Error bounds on the C4–O8 spin correlation in the p-benzosemiquinone anion

The p-benzosemiquinone anion, C₆H₄O₂⁻, is the planar ring C(O)–CH–CH–C(O)–CH–CH, numbered 1 to 6 in that order, with O7 on C1 and O8 on C4. The ring atoms lie on a circle in the yz plane, with z pointing from its centre to C1 and numbers increasing from +z towards +y, and outside bonds are radial. Its bonds, and their symmetric copies, are C1–C2 = 1.45, C2–C3 = 1.38, C1–O7 = 1.27 and C–H = 1.09 Å. Ĥ is the Coulomb Hamiltonian of 9 π electrons (48 more are frozen) in 8 orbitals: π₁² π₂² π₃² π₄² π₅¹ of Hartree–Fock (ROHF) in cc-pVDZ, and the 3 virtual π combinations closest to the STO-3G space. Its rounded integrals define a finite-basis problem, not the continuum one. Energies are in mEh, with totals counted from E(ROHF) = −379.275 Eh. The spin-averaged Fock levels are π₁ −377 (18% each on C1 and C4), π₂ −325 (29% each on O7 and O8), π₃ −204 (27% each on O7 and O8), π₄ −198, π₅ 77 (18% each on O7 and O8), π₆ 409, π₇ 464 (32% each on C1 and C4) and π₈ 633 (19% each on C1 and C4). Percentages are uncertified weights of orbitals on atoms and, below, of vectors in excitations i → a of the ROHF determinant (only the largest are listed).

ψ is the lowest of 602 ²B₂g states (in D₂h), and A is the C4–O8 spin correlation, the scalar product of the π spins on the two atoms, averaged over its D₂h images. Operators are projected on these states. Atomic orbitals are the valence STO-3G functions, projected on the active orbitals and Löwdin-orthogonalized. Enclose ⟨A⟩ in ψ from the means E, a and standard deviations σ, Δ of Ĥ, A in trial states φ: configuration interaction truncated by excitation rank. A sharp floor under the second level may be used. Bounds are rounded outwards. Widths are taken from the printed bounds; other table entries, intermediate steps and diagnostics use unrounded values.

As an exception, ratios quoted in the text come from the printed numbers. Bounds on sin θ and the margin after ± are rounded up, and the worst-case cos θ down.

On the ²B₂g states, verified factorizations give A₋ = −0.75 ≤ A ≤ A₊ = 0.25. The determinant's Δ² = 0.219² is 21% π₃ → π₇, 12% π₅ → π₈ and 11% π₁ π₂ → π₅ π₇, and its σ² = 246² is 10% π₄² → π₆², 7.8% π₃ → π₇ and 7.5% π₃ π₄ → π₆ π₈. The second ²B₂g level (73% π₂ → π₅), rounded down, is β = 159. A verified Cholesky factorization of Ĥ − β plus a rank-one term proves that only ψ lies below it (this step needs the whole matrix, and is not timed below).

Write ψ = φ cos θ + χ sin θ, with χ ⊥ φ. Any admixture of levels above β adds to the spread of φ's energy, so (Temple, Eckart) tan θ ≤ σ/(β − E), which for CISD is 78.25/(159 + 67.8): at worst, sin θ = 0.3262 and cos θ = 0.9453. If B ⪰ 0 has mean b in φ, Cauchy–Schwarz gives ⟨B⟩ ≥ ⟨ψ|B|φ⟩²/b ≥ (b cos θ − Δ sin θ)²/b for a positive bracket (Weinhold). Here a = −0.205 and Δ = 0.2358. For B = A + 0.75 the bracket is 0.545×0.9453 − 0.2358×0.3262 = 0.438, so ⟨A⟩ ≥ −0.75 + 0.438²/0.545 ≈ −0.40. For B = 0.25 − A the bracket is 0.455×0.9453 − 0.2358×0.3262 = 0.353, so ⟨A⟩ ≤ 0.25 − 0.353²/0.455 ≈ −0.02. Without Δ, the bound a ± (A₊ − A₋) sin θ = −0.205 ± 0.327 is 1.7 times as wide.

The same steps for each trial state, with the milliseconds taken to find it, give:
φ | dimension | ms | E | σ | a | Δ | sin θ ≤ | lower | upper
ROHF | 1 | <0.1 | 0.0 | 246 | −0.163 | 0.219 | 0.840 | −0.72 | A₊
CIS | 9 | 0.4 | −10.8 | 227 | −0.152 | 0.220 | 0.802 | −0.70 | 0.24
CISD | 75 | 0.5 | −67.8 | 78.2 | −0.205 | 0.236 | 0.327 | −0.40 | −0.02
CISDT | 251 | 3 | −69.7 | 60.8 | −0.205 | 0.236 | 0.257 | −0.36 | −0.06
CISDTQ | 469 | 13 | −71.8 | 11.5 | −0.210 | 0.237 | 0.0499 | −0.235 | −0.185
CISDTQ5 | 576 | 21 | −71.8 | 6.94 | −0.210 | 0.237 | 0.0301 | −0.225 | −0.195
CISDTQ56 | 601 | 26 | −71.9 | 0.0901 | −0.21018 | 0.237 | 0.000391 | −0.21037 | −0.20999

The ROHF value, −0.162816, is first excluded by CISDTQ, and CISDTQ56 proves that correlation in this space lowers ⟨A⟩ by 0.04717 to 0.04756. ⟨A⟩ is negative, as CISD is the first to prove. The width at CISDTQ56 is 0.80% of 0.0474, the distance from ROHF's −0.1628 to the uncertified true −0.2102.

Diagonalization (uncertified) gives E₀ = −71.85 and ⟨A⟩ = −0.210182, and locates the slack. For some of the trial states, the table compares the bound on sin θ that an exact E₀ would allow with the true value, and then shows what the error χ is made of and how much it changes ⟨A⟩:
φ | E − E₀ | Eckart's √((E − E₀)/(β − E₀)) | true sin θ | χ | unsigned cosine of χ and (A − a)φ | linear term, sin 2θ ⟨χ, Aφ⟩ | ⟨A⟩ − a
CISD | 4.0 | 0.14 | 0.057 | 47% triples | 0.18 | −0.0049 | −0.0049
CISDT | 2.2 | 0.097 | 0.038 | 89% quadruples | 0.27 | −0.0048 | −0.0049
CISDTQ | 0.054 | 0.016 | 0.0048 | 69% 5-fold excitations | 0.056 | −0.00013 | −0.00013
CISDTQ5 | 0.017 | 0.0087 | 0.0025 | 97% 6-fold excitations | 0.055 | −6.6×10⁻⁵ | −6.6×10⁻⁵

At CISDT, the bound on sin θ is 6.8 times the truth: it allows for an error only 231 above E₀, while the root-mean-square excitation is 1610. For CISDT, (A − a)φ is 51% doubles and χ mainly quadruples, and taking the two as parallel overstates the linear term 3.7-fold.

With CISDTQ56's sin θ ≤ 0.000391, the same quantity at some other places (* averaged over equivalent places) is bounded too:
place | range | ROHF | a | Δ | lower | upper
C1–C2* | [−0.5, 0.25] | −0.0657 | −0.09192 | 0.163 | −0.09205 | −0.09178
C2–C3* | [−0.75, 0.25] | −0.2357 | −0.32237 | 0.254 | −0.32258 | −0.32217
C1–C3* | [−0.5, 0.25] | 0.0046 | 0.01672 | 0.127 | 0.01662 | 0.01683
C1–C4 | [−0.75, 0.25] | −0.0009 | −0.01123 | 0.258 | −0.01144 | −0.01102
C1–O8* | [−0.75, 0.25] | 0.0075 | 0.00595 | 0.172 | 0.00581 | 0.00609
C2–C5* | [−0.75, 0.25] | −0.0117 | −0.02320 | 0.230 | −0.02339 | −0.02302
C2–C6* | [−0.75, 0.25] | 0.0028 | 0.01279 | 0.223 | 0.01261 | 0.01297

This proves the order C2–C3 < C4–O8 < C1–C2 < C2–C5 < C1–C4 < C1–O8 < C2–C6 < C1–C3, whereas ROHF puts C1–O8 above C1–C3.